Local energies of the spin-1 XY two-leg ladder

Each cell n ∈ ℤ has spins aₙ and bₙ of length 1 (ħ = 1), and

H = Σₙ [−aˣₙaˣₙ₊₁ − bˣₙbˣₙ₊₁ − 0.5 (aʸₙaʸₙ₊₁ + bʸₙbʸₙ₊₁ + aʸₙbʸₙ) − aˣₙbˣₙ].

Bound the ground-state energy per cell, e, by Barta's inequality with Jastrow functions.

Bounds are rounded outwards (lower ones down, upper ones and ⟨H⟩ up), but a fraction's decimal after ≈ is rounded to the nearest. Gaps come from the printed bounds.

No off-diagonal element in the z basis is positive. The ground state is then nonnegative, so for any ψ > 0, e is an average of the local energy Hψ/ψ per cell over configurations, and at least its minimum. For spins of length s and z component m, put ψ = φ Π √binomial(2s, s + m). A step from m to m ± 1 then contributes s ∓ m in place of a square root. A pattern lists the sites in the order a₁, b₁, a₂, … and repeats. In patterns, +, 0 and − are m = 1, 0 and −1.

For φ = 1 the local energy is −1.5 on ++, −2.5 on +0, −3 on 00, −2.25 on +++0, −3.5 on ++−−, −3.75 on +0−+ and −4.5 on +−−+, and a search of all patterns finds nothing lower than −4.5.

For φ = Πₙ u^((aᶻₙ)² + (bᶻₙ)²), lowering aᶻₙ and lowering aᶻₙ₊₁ multiplies φ by u^(−2aᶻₙ − 2aᶻₙ₊₁ + 2); lowering aᶻₙ and raising aᶻₙ₊₁, by u^(−2aᶻₙ + 2aᶻₙ₊₁ + 2); lowering bᶻₙ and lowering bᶻₙ₊₁, by u^(−2bᶻₙ − 2bᶻₙ₊₁ + 2); lowering bᶻₙ and raising bᶻₙ₊₁, by u^(−2bᶻₙ + 2bᶻₙ₊₁ + 2); lowering aᶻₙ and lowering bᶻₙ, by u^(−2aᶻₙ − 2bᶻₙ + 2); lowering aᶻₙ and raising bᶻₙ, by u^(−2aᶻₙ + 2bᶻₙ + 2) (with the values before the move).

pattern | local energy | at u = 10/9
++ | −1.5u⁻² | −1.2150
+0 | −1 − 0.5u⁻² − u² | −2.6396
+− | −2.5u⁻² | −2.0250
00 | −3u² | −3.7037
+0−0 | −1 − 1.5u⁻² − u² | −3.4496
+−−+ | −4.5u⁻² | −3.6450

Each piece of the local energy depends on at most three consecutive spins, so a configuration is a path through overlapping words, and the lowest is a cycle. The table shows a few, including the lowest from a search of them all, the pattern 00, so e ≥ −100/27 ≈ −3.7037.

For φ = Πₙ u^(aᶻₙbᶻₙ + aᶻₙaᶻₙ₊₁ + bᶻₙbᶻₙ₊₁):

pattern | local energy | at u = 11/12
++ | −1.5u⁻⁵ | −2.3176
+0 | −0.5u⁻³ − u⁻² − 0.875u⁻¹ − 0.125u³ | −2.8900
+− | −1.5u⁻³ − u⁻¹ | −3.0383
00 | −2.25u⁻¹ − 0.75u | −3.14205
++−− | −3u − 0.5u³ | −3.1351
++0−−0 | −1 − 0.5u⁻² − 1.5u − (1/6)u² | −3.1101
+0+−−0−+ | −1.25 − 0.375u⁻¹ − 1.25u − 0.25u² − 0.125u³ | −3.1113

With words of seven spins, the search finds no cycle below the pattern 00, so e ≥ −3.1421.

A matrix-product state of bond dimension 32 gives e ≤ −3.039. Each row below optimizes one factor for every product of z components of its type and of even degree. Distances count places in the order above. The factors printed above were simplified, so a row of the same type can do better. A gap is the distance to −3.039 as a fraction of |e| ≈ 3.039.

products | factors | e ≥ | gap | some lowest patterns | ⟨H⟩ in ψ | time
one site | 2 | −3.675 | 21% | 00, +−−+ | −2.969 | 0.01 s
pairs, distance ≤ 1 | 4 | −3.450 | 14% | 00, ++−−, +−−+ | −2.977 | 0.02 s
pairs, distance ≤ 2 | 6 | −3.136 | 3.2% | 00, ++00−−, ++0−−0 | −3.0361 | 0.05 s
pairs, distance ≤ 3 | 8 | −3.117 | 2.6% | 00, +−−+, ++00−− | −3.0370 | 0.3 s
degree ≤ 4, distance ≤ 1 | 6 | −3.442 | 13% | 00, ++−−, +0−0 | −2.978 | 0.02 s
degree ≤ 4, distance ≤ 2 | 16 | −3.131 | 3.0% | 00, ++−−, +0−−0+ | −3.03519 | 0.1 s

So local energies and that state give −3.117 ≤ e ≤ −3.039. The lower bound comes from the optimized factors of the row “pairs, distance ≤ 3”, by a separate certificate that is not printed. For comparison, locally translation-invariant density matrices on five spins give e ≥ −3.057 (0.3 s), a gap of 0.018, which is 4.3 times narrower than the 0.078 of local energies. Altogether, with those density matrices, −3.057 ≤ e ≤ −3.039.